Shooting with a truncated series for a quadratic-plus-quartic potential in three dimensions

(a) A particle in three dimensions has H = −∇² + V with V = 9r⁴ + r² (ħ²/2m = 1). E₀ is its lowest energy with angular momentum ℓ = 1. Enclose E₀ with a few terms of a Taylor series.
(b) As in (a), with V = 9r⁴ + 2r².
(c) As in (a), with V = 9r⁴ + 9r².

(a) Writing ψ = rYf(r), with Y a spherical harmonic, makes f a radial function in 5 dimensions, with ∇²f = f″ + 4f′/r and weight r⁴.

Solve (H − E)Pφ = 0 by a series P = Σcₙrⁿ with c₀ = 1, and cut it off, leaving (H − E)Pφ = Rφ. If P > 0 and R ≥ 0, Barta's inequality gives E₀ ≥ E. If R ≤ 0 up to a first zero of P, then Pφ cut off there is a trial state, and E₀ ≤ E.

With E = 14 and φ = e^(−5r²/2), n(n + 3)cₙ = (10n − 9)cₙ₋₂ − 24cₙ₋₄ + 9cₙ₋₆. So c₂ = 11/10 and c₄ = (341/10 − 24)/28 = 101/280. Stopping there,
  P = 101r⁴/280 + 11r²/10 + 1 > 0
  R = 909r⁸/280 + 87r⁶/70 + 279r⁴/280 ≥ 0
so E₀ ≥ 14.

With E = 15 and φ = e^(−5r²/2), n(n + 3)cₙ = (10n − 10)cₙ₋₂ − 24cₙ₋₄ + 9cₙ₋₆. So c₂ = 10/10 = 1, c₄ = (30 − 24)/28 = 3/14, c₆ = (75/7 − 24 + 9)/54 = −5/63, c₈ = (−50/9 − 36/7 + 9)/88 = −107/5544 and c₁₀ = (−535/308 + 40/21 + 27/14)/130 = 149/9240. Stopping there,
  P = 149r¹⁰/9240 − 107r⁸/5544 − 5r⁶/63 + 3r⁴/14 + r² + 1 = (r² − 4)²(149r⁶/9240 + 101r⁴/1792 + 3r²/32 + 1/16) + 47317r⁸/887040 + 137r⁶/6930 > 0
  R = 447r¹⁴/3080 − 157r¹²/280 + 67r¹⁰/44 = (447/3080)r¹⁰(r² − 3)² + 191r¹²/616 + 667r¹⁰/3080 ≥ 0
so E₀ ≥ 15.

With E = 79/5 and φ = e^(−5r²/2), n(n + 3)cₙ = (10n − 54/5)cₙ₋₂ − 24cₙ₋₄ + 9cₙ₋₆. So c₂ = (46/5)/10 = 23/25, c₄ = (3358/125 − 24)/28 = 179/1750 and c₆ = (22017/4375 − 552/25 + 9)/54 = −652/4375. Stopping there,
  P(2) = 1 + 92/25 + 1432/875 − 41728/4375 < 0
  −R = 5868r¹⁰/4375 − 39351r⁸/8750 + 98167r⁶/21875 = (5868/4375)r⁶(r² − 5/3)² + r⁶(2381/3125 − 33r²/1250) ≥ 0 up to r = 2
so E₀ ≤ 79/5 = 15.8.

So 15.00 ≤ E₀ ≤ 15.80, a gap of 5.2% of the height above the bottom of the well. Numerically (uncertified) E₀ ≈ 15.420. On the same scale the lower bounds 14.00 and 15.00 miss it by 9.2% and 2.7%, and the upper by 2.5%.

(b) With E = 15 and φ = e^(−3r²/2), n(n + 3)cₙ = (6n − 12)cₙ₋₂ − 7cₙ₋₄ + 9cₙ₋₆. So c₂ = 0/10 = 0, c₄ = (−7)/28 = −1/4 and c₆ = (−6 + 9)/54 = 1/18. Stopping there,
  P = r⁶/18 − r⁴/4 + 1 = (r² − 3)²(r²/18 + 1/12) + 1/4 > 0
  R = r¹⁰/2 − 95r⁸/36 + 15r⁶/4 = (1/2)r⁶(r² − 95/36)² + 695r⁶/2592 ≥ 0
so E₀ ≥ 15.

With E = 33/2 and φ = e^(−2r²), n(n + 3)cₙ = (8n − 25/2)cₙ₋₂ − 14cₙ₋₄ + 9cₙ₋₆. So c₂ = (7/2)/10 = 7/20 and c₄ = (273/40 − 14)/28 = −41/160. Stopping there,
  P(2) = 1 + 7/5 − 41/10 < 0
  −R = 369r⁸/160 − 539r⁶/80 + 1599r⁴/320 = (369/160)r⁴(r² − 539/369)² + 8989r⁴/118080 ≥ 0 up to r = 2
so E₀ ≤ 33/2 = 16.5.

So 15.00 ≤ E₀ ≤ 16.50, a gap of 9.4% of the height above the bottom of the well. Numerically (uncertified) E₀ ≈ 16.040. On the same scale the lower bound misses it by 6.5%, and the upper by 2.9%.

(c) With E = 39/2 and φ = e^(−7r²/4), n(n + 3)cₙ = (7n − 16)cₙ₋₂ − (13/4)cₙ₋₄ + 9cₙ₋₆. So c₂ = (−2)/10 = −1/5, c₄ = (−12/5 − 13/4)/28 = −113/560 and c₆ = (−1469/280 + 13/20 + 9)/54 = 137/1680. Stopping there,
  P = 137r⁶/1680 − 113r⁴/560 − r²/5 + 1 = (r² − 5/2)²(137r²/1680 + 4/25) + 193r⁴/4200 + 607r²/6720 > 0
  R = 411r¹⁰/560 − 2797r⁸/1344 + 2033r⁶/960 = (411/560)r⁶(r² − 3/2)² + 811r⁸/6720 + 1567r⁶/3360 ≥ 0
so E₀ ≥ 39/2 = 19.5.

With E = 81/4 and φ = e^(−9r²/4), n(n + 3)cₙ = (9n − 63/4)cₙ₋₂ − (45/4)cₙ₋₄ + 9cₙ₋₆. So c₂ = (9/4)/10 = 9/40 and c₄ = (729/160 − 45/4)/28 = −153/640. Stopping there,
  P(2) = 1 + 9/10 − 153/40 < 0
  −R = 1377r⁸/640 − 12069r⁶/2560 + 6849r⁴/2560 = (1377/640)r⁴(r² − 149/136)² + 64647r⁴/696320 ≥ 0 up to r = 2
so E₀ ≤ 81/4 = 20.25.

So 19.50 ≤ E₀ ≤ 20.25, a gap of 3.7% of the height above the bottom of the well. Numerically (uncertified) E₀ ≈ 20.040. On the same scale the lower bound misses it by 2.7%, and the upper by 1.0%.